Is there a gap in a qutrit chain with the moves 01 ↔ 02, 10 ↔ 20 and 12 ↔ 21?

Each site of an infinite chain has the states |0⟩, |1⟩, |2⟩, and H = Σhᵢ, where hᵢ acts on 2 consecutive sites as P₁ + P₂ + P₃ + (1/2)P₄, with orthogonal projectors on
P₁: 2|01⟩ − 3|02⟩
P₂: |10⟩ − |20⟩
P₃: 2|12⟩ − |21⟩
P₄: |22⟩
Bound Δ, the infimum of the positive spectrum over all finite defects and domain walls between zero-energy states.

All bounds are rounded outwards (lower ones down, upper ones up). The percentage width comes from the printed bounds, as does the percentage after “at least”, which is rounded down.

The moves conserve the count N(1) + N(2). Up to period 3, the repeating patterns on which no term acts are 0 and 1.

Upper bounds. H maps a finite defect in such patterns only to other shapes and positions of it, and any positive level among these is at least Δ (z is the Bloch phase per step, tried at ±1). A search of hundreds of defects for low levels gave these examples:
- …111 2 111… only hops, in steps of 1. On it 5H = 5 − 2z − 2z⁻¹. At z = 1 this is 1/5.
- …000 11 000…, …000 21 000…, …000 12 000… and …000 22 000… form a closed class, which stays in place. On it 130H = [[105,−60,−65,0], [−60,181,−52,−65], [−65,−52,209,−60], [0,−65,−60,220]]. Here the lowest level is at most 0.1242, a root of 3380x⁴ − 18590x³ + 33865x² − 21567x + 2190.
- …000 1 000… and …000 2 000… form a closed class, which stays in place. On it 26H = [[21,−25], [−25,31]]. Here the lowest level is (26 − 5√26)/26 ≤ 0.01942.
- …000 111… reaches more than 1000 shapes. Keeping 3, 10, 40, 200, 1000 of them, always adding the narrowest neighbour (widths up to 2, 4, 6, 8, 10), and minimizing ⟨H²⟩/⟨H⟩, which ignores zero modes, gives Δ ≤ 0.341, 0.0429, 0.0102, 0.00849, 0.0083833.

On 3 sites, h₁+h₂ splits the strings on which it acts into connected classes:
001 002 (and 1 more with this spectrum): [[4,−6], [−6,9]]/13, eigenvalues 0, 1
010 020: [[21,−25], [−25,31]]/26, characteristic polynomial 26x² − 52x + 1, eigenvalues (26 − 5√26)/26, (26 + 5√26)/26
011 012 021 022: [[40,0,−60,0], [0,144,−52,−60], [−60,−52,116,0], [0,−60,0,155]]/130, characteristic polynomial 1690x⁴ − 5915x³ + 6370x² − 2080x + 16, eigenvalues 0.00788, 0.596, 1.16, 1.73
101 102 201 202: [[21,−12,−13,0], [−12,31,0,−13], [−13,0,21,−12], [0,−13,−12,31]]/26, eigenvalues 0, 1 (×2), 2
110 120 210 220: [[5,−5,0,0], [−5,13,−4,0], [0,−4,7,−5], [0,0,−5,10]]/10, characteristic polynomial 20x⁴ − 70x³ + 75x² − 25x + 2, eigenvalues 0.116, 0.395, 1.26, 1.73
112 121 211: [[4,−2,0], [−2,5,−2], [0,−2,1]]/5, eigenvalues 0, 3/5, 7/5
122 212 221: [[13,−4,0], [−4,10,−4], [0,−4,7]]/10, characteristic polynomial (x − 1)(100x² − 200x + 59), eigenvalues (10 − √41)/10, 1, (10 + √41)/10
222: 1

Lower bounds. Let εₘ be the least nonzero level of m consecutive terms with open ends. Terms more than 1 apart commute, so their products are ≥ 0, and ‖h‖ ≤ 1. Squaring the block and adding its translates, as Knabe did, then gives Δ ≥ (mεₘ − 1)/(m − 1), which no length below makes positive. More flexibly, a semidefinite program makes Σᵢⱼhᵢhⱼ/(m − |i − j|) − γΣhᵢ/m + Y⊗1 − 1⊗Y ≥ 0 on the block, where Y acts on the excited states of m − 1 terms, within each class of strings that they connect. Over all translates Y cancels and only distant products are missing, so H² ≥ γH and Δ ≥ γ.
m | largest matrix | εₘ ≥ | in the class of | unknowns in Y | γ | seconds
2 | 4 | 0.00788 | 011 | 4 | fails (≈ −0.24) | 0.02
3 | 8 | 0.00788 | 0011 | 41 | 0.00275 | 0.09
4 | 16 | 0.00788 | 00011 | 246 | 0.00805 | 0.2
5 | 32 | 0.00788 | 000011 | 1283 | 0.008352 | 1
6 | 64 | 0.00788 | 0000011 | 6575 | 0.0083743 | 52
7 | 128 | 0.00788 | 00000011 | – | not run | 0.4

What mattered at m = 5. Each version of that inequality is limited by a worst block state (uncertified), whose products at distance 0, 1, … add up to about the best γ, in units of its energy. With Y = 0 it has 8, 25, 34, 25, 8% of its energy on successive terms (averaged over degenerate states), whereas Y forces equal shares.
version | % of its energy in the leading parts of h | products by distance | γ
Y = 0 | P₁: 50, P₂: 50 | 1.000, −1.226, ≈0, ≈0, ≈0 | none
no products beyond distance 1 | P₄: 48, P₁: 33, P₃: 19, the rest: <1 | 0.761, −0.810 | none
full | P₄: 51, P₁: 33, P₃: 16 | 0.7456, −0.7701, 0.0313, 0.0016, 0.0001 | 0.008352

So 0.0083743 ≤ Δ ≤ 0.0083833, a width of 0.11% of the upper bound. The level ε₇ ≤ 0.00789, with ≈0, ≈0, ≈0, ≈0, ≈0, 37, 63% of its energy on successive terms (averaged over its degenerate states), lies at least 5.7% below Δ: the ends put it inside the bulk gap.